Bounds on the charge gap of an acyclic C₉H₁₁ non-Kekulé triradical in the Pariser–Parr–Pople model

The molecule is C₉H₁₁, with the SMILES [CH2]C(=C)C(C=C)=C([CH2])[CH2]. Its nine carbons, numbered in that order, have one π orbital each, and the eight bonds are 1–2–3, 4–5–6, 7–8, 2–4, 4–7 and 7–9. The Hamiltonian is H = −t Σ hᵢⱼ + U Σ nᵢ↑nᵢ↓ + Σ Vᵢⱼ(nᵢ − 1)(nⱼ − 1), where hᵢⱼ = Σσ (c†ᵢσ cⱼσ + h.c.) hops along a bond. Here t = 2.4 eV and U = 11.13 eV. The geometry is idealized as flat, with bonds of 1.4 Å and 120° angles; 1–2–4–5, 7–4–5–6 and 2–4–7–8 are trans. The last sum has each pair of atoms once. At r Å apart, Vᵢⱼ is the Mataga–Nishimoto form U/(1 + Ur/14.4) rounded to 0.01 eV, which at the shortest distances gives 5.35 eV at 1.40 Å, 3.87 eV at 2.425 Å and 3.52 eV at 2.80 Å.

E(N) is the lowest energy of this finite lattice model with N π electrons and any spin. We bound Δ = E(10) + E(8) − 2E(9), the model's ionization energy less its electron affinity.

Bounds are rounded outwards (lower ones down, upper ones up). Differences and percentages come from the printed numbers.

The Hückel levels are ±5.2208, ±3.3941, ±2.7025 and 0 (three times) eV, so nine free electrons leave an open shell, with three in the three orbitals at 0 eV. The interaction alone is least for occupations such as 111111110, 111111111 and 211111111, with 8, 9 and 10 electrons. The graph is bipartite, so particle–hole symmetry gives E(10) = E(8) + 11.13 eV.

energy | N = 8 | N = 9 | N = 10 | second difference
free electrons | −22.6348 | −22.6348 | −22.6348 | 0.0000
least interaction energy | 0 | 0 | 11.13 | 11.13
best determinant found (upper bounds) | −14.531 | −12.613 | −3.401 | 7.294
Lanczos vector (upper bounds) | −15.994 | −13.788 | −4.864 | 6.718

The Lanczos vectors have spins 0, 3/2 and 0. To prove Δ > 0, lower bounds on E(8) and E(10) must add up to more than 2×(−13.788) = −27.576 eV. For each N we minimize ⟨H⟩ over moments for which ⟨A†B⟩ is a positive semidefinite matrix and ⟨A†(Σnᵢ − N)⟩ = 0, and verify the dual solution in interval arithmetic. For N = 9 every multiplet has a member with total Sᶻ = ½, so that is fixed too. Rung 0 draws A and B from 1, cᵢσ, nᵢ, nᵢ↑nᵢ↓, cᵢ↑cᵢ↓ and the spins Sᵢ, and each later rung adds a family, all together with adjoints, spin-rotated images and i ↔ j.

rung | added | most moments | seconds | E(8) ≥ | E(9) ≥ | E(10) ≥ | Δ ≥ | Δ ≤
0 | – | 306 | 0.4 | −23.390 | −22.635 | −12.260 | −8.074 | 24.412
1 | nᵢ↓cᵢ↑ on the 9 atoms | 414 | 0.5 | −19.152 | −16.344 | −8.022 | 0.402 | 11.830
2 | c†ᵢσ cⱼσ′ and cᵢσ cⱼσ′ on the 8 bonds | 896 | 2.3 | −17.649 | −14.907 | −6.519 | 3.408 | 8.956
3 | Sᶻᵢcⱼ↑ + S⁻ᵢcⱼ↓ on the 8 bonds | 1192 | 3.9 | −16.977 | −14.239 | −5.847 | 4.752 | 7.620
4 | nᵢcⱼ↑ on the 8 bonds | 1642 | 13 | −16.878 | −14.190 | −5.748 | 4.950 | 7.522
5 | c†ⱼ↓cᵢ↑cᵢ↓ on the 8 bonds | 2236 | 36 | −16.707 | −14.158 | −5.577 | 5.292 | 7.458

Rung 1 is the first to prove Δ > 0. By the last, nine electrons are favoured over both 8 and 10 for every chemical potential between −13.788 + 16.707 = 2.919 and −5.577 + 13.788 = 8.211 eV. The last brackets on the three energies are 0.713, 0.370 and 0.713 eV wide, which makes that on Δ 2.166 eV wide, or 32% of the trial states' |Δ|.

Rung 5 gives these bounds when it is told less about the sector.

rung 5 with | E(8) ≥ | E(9) ≥ | E(10) ≥ | Δ ≥ | Δ ≤
no condition on Sᶻ | −16.707 | −14.207 | −5.577 | 5.292 | 7.556
only ⟨Σnᵢ⟩ = N | −16.708 | −14.207 | −5.578 | 5.290 | 7.556

These are some of the last rung's uncertified moments, with the trial states' in brackets.

moment | N = 8 | N = 9 | N = 10
⟨n₁⟩ | 0.875 (0.899) | 1.000 (1.000) | 1.125 (1.101)
⟨n₂⟩ | 0.943 (0.967) | 1.000 (1.000) | 1.057 (1.033)
⟨n₃⟩ | 0.871 (0.911) | 1.000 (1.000) | 1.129 (1.089)
⟨n₄⟩ | 0.852 (0.710) | 1.000 (1.000) | 1.148 (1.290)
⟨n₅⟩ | 0.938 (0.951) | 1.000 (1.000) | 1.062 (1.049)
⟨n₆⟩ | 0.851 (0.793) | 1.000 (1.000) | 1.149 (1.207)
⟨n₇⟩ | 0.938 (0.966) | 1.000 (1.000) | 1.062 (1.034)
Σ⟨nᵢ↑nᵢ↓⟩ | 0.797 (0.849) | 1.035 (1.079) | 1.797 (1.849)

For the plain Hubbard model on the same graph, in units of t, rung 5 gives:

model | E(8) | E(9) | E(10) | Δ ≥ | trial Δ | Δ ≤
Hubbard, U = 1t | [−8.123, −8.042] | [−7.771, −7.729] | [−7.123, −7.042] | 0.212 | 0.374 | 0.458
Hubbard, U = 2t | [−7.124, −6.967] | [−6.436, −6.337] | [−5.124, −4.967] | 0.426 | 0.740 | 0.938
Hubbard, U = 4t | [−5.766, −5.522] | [−4.572, −4.390] | [−1.766, −1.522] | 1.248 | 1.736 | 2.100